Bounds on ground-state correlations in the spinless t–V model on a two-dimensional net with triangles, four-rings and three sites per cell at n = 4/9

Spinless fermions move on an infinite two-dimensional lattice with sites A, B and C in each cell. Each cell's bonds, with the far end's cell offset in brackets, are of three types:
  α: A–B
  β: A–C, B–C
  γ: C–C(1,0), C–C(0,1)
Coordination numbers are 2 for A and B, and 6 for C.

  H = Σ_bonds [−t T_ij + V n_i n_j],

with T_ij = c†_i c_j + h.c. and n_i = c†_i c_i. Here t = 1 and V = 6. There are n = 4/9 fermions per site, or 4/3 per cell, and e is the ground-state energy per site. What can be proved about ⟨n(A00) n(B00)⟩ and ⟨T(C00,C01)⟩ and about other local means, in any ground state averaged over the translations and point symmetries of H? Sites are named by position, so B10 is site B of cell (1,0).

Bounds and proved ranges are rounded outwards (lower ends down, upper ends up), and a tiny safety margin can shift even round values. Percentages and ratios come from the printed numbers.

The state's expectation values (moments) have the given density, and obey four more kinds of constraint. Minimizing and maximizing a mean over all symmetric moments that do so is a semidefinite program, whose dual certifies the range.

Positivity: ⟨O†O⟩ ≥ 0 for every O on one bond, and for all linear combinations of the following. Operators are taken from windows: those of radius 0 to 3, counted in bonds, around the site C00 hold 1, 7, 23 and 51 sites. The largest supplies c_i. That of radius 2 supplies n_i; c†_i c_j; c_i c_j; ñ_i c_j. Here a pair i, j is a bond; ñ_i = n_i − ½. Adjoints are included. Positivity is also imposed for all O on the sites A00 B00 C00 A01 B01 C01. These involve 483 moments and give e ≥ 0.080.

Energy: a ground state lies below every trial state. Uncorrelated sites, filled at random, have energy 160/81. A Hartree–Fock state in a tripled cell (densities that differ by up to 0.31 on equivalent sites) gives e ≤ 0.192. Separate strips holding 14/15 of the bonds, in matrix-product states of bond dimension 20, give e ≤ 0.212. So the moments' energy is held below 0.192.

Stationarity: ⟨[H, O]⟩ = 0 for every number-conserving O. A search among O of low degree gave ten independent equations with no new moments, raising the bound to 0.083. Examples follow.
O = c†_i c_j − h.c., with i = C00, j = A00, gives after merging equivalent terms
  −2⟨n(A00)⟩ + 2⟨n(C00)⟩ − ⟨T(A00,B00)⟩ + ⟨T(A00,C00)⟩ − 4⟨T(A00,C01)⟩ + 24⟨n(C01) T(A00,C00)⟩ = 0.
Without stationarity, the moments found at the lowest and highest ⟨n(A00) n(B00)⟩ make it 0.78 and −0.24.
O = n_k c†_i c_j − h.c., with i = C00, j = A00, k = B00, gives after merging equivalent terms
  −2⟨n(A00) n(B00)⟩ + 2⟨n(A00) n(C00)⟩ + ⟨n(A00) T(B00,C00)⟩ − ⟨n(C00) T(A00,B00)⟩ − 4⟨n(A00) T(B00,C01)⟩ + 24⟨n(A00) n(C01) T(B00,C00)⟩ = 0.
Without stationarity, the moments found at the lowest and highest ⟨n(A00) n(B00)⟩ make it 0.05 and −0.23.

Stability: the state is a ground state of H − μN for some chemical potential μ, so ⟨O†[H − μN, O]⟩ ≥ 0. This is imposed for linear combinations of one-site operators from the window of radius 2. Since μ is unknown, they have to conserve N. For Hermitian O it is the sum rule ⟨[O, [H, O]]⟩ ≥ 0:
  O = n(A00) gives ⟨T(A00,B00)⟩ + ⟨T(A00,C00)⟩ ≥ 0.

The table has the proved ranges as constraints are added, and then as some are weakened again.
constraints | ⟨n(A00) n(B00)⟩ | ⟨T(C00,C01)⟩ | seconds
single bonds and energy | 0.000 to 0.531 | −1.000 to 1.000 | <0.1
positivity and energy | 0.000 to 0.323 | 0.022 to 0.385 | 6
+ stationarity | 0.000 to 0.320 | 0.026 to 0.383 | 7
+ stability | 0.000 to 0.320 | 0.026 to 0.383 | 7
no energy ceiling | 0.000 to 0.620 | −0.001 to 0.427 | 4
no energy ceiling and no stability | 0.000 to 0.620 | −0.427 to 0.427 | 4
For ⟨n(A00) n(B00)⟩, stationarity narrows the range hardly at all. With no ceiling it is 1.9 times as wide. For ⟨T(C00,C01)⟩, stationarity narrows the range by 1.7%. With no ceiling it is 1.2 times as wide, and there stability cuts 50% of the range.

With all constraints, the proved ranges are these, beside uncertified values.
mean | bonds apart | proved range | best trial state
⟨n(A00)⟩ | 0 | 0.441 to 0.603 | 0.583
⟨n(C00)⟩ | 0 | 0.128 to 0.452 | 0.167
⟨T(C00,C01)⟩ | 1 | 0.026 to 0.383 | 0.178
⟨T(A00,B00)⟩ | 1 | 0.316 to 0.996 | 0.724
⟨T(A00,C00)⟩ | 1 | −0.001 to 0.479 | 0.292
⟨T(A00,C01)⟩ | 2 | −0.105 to 0.103 | −0.0003
⟨T(C00,C20)⟩ | 2 | −0.290 to 0.322 | 0.061
⟨T(C00,C11)⟩ | 2 | −0.234 to 0.292 | 0.114
⟨n(A00) n(B00)⟩ | 1 | 0.000 to 0.320 | 0.203
⟨n(C00) n(C01)⟩ | 1 | 0.000 to 0.050 | 0.018
⟨n(A00) n(C00)⟩ | 1 | 0.008 to 0.182 | 0.067
⟨n(C00) n(C20)⟩ | 2 | 0.000 to 0.416 | 0.027
⟨n(A00) n(C01)⟩ | 2 | 0.070 to 0.280 | 0.095
⟨n(C00) n(C11)⟩ | 2 | 0.000 to 0.413 | 0.021

The energy itself is known to 6.1% of the 1.783 gained over the uncorrelated sites: 0.083 ≤ e ≤ 0.192.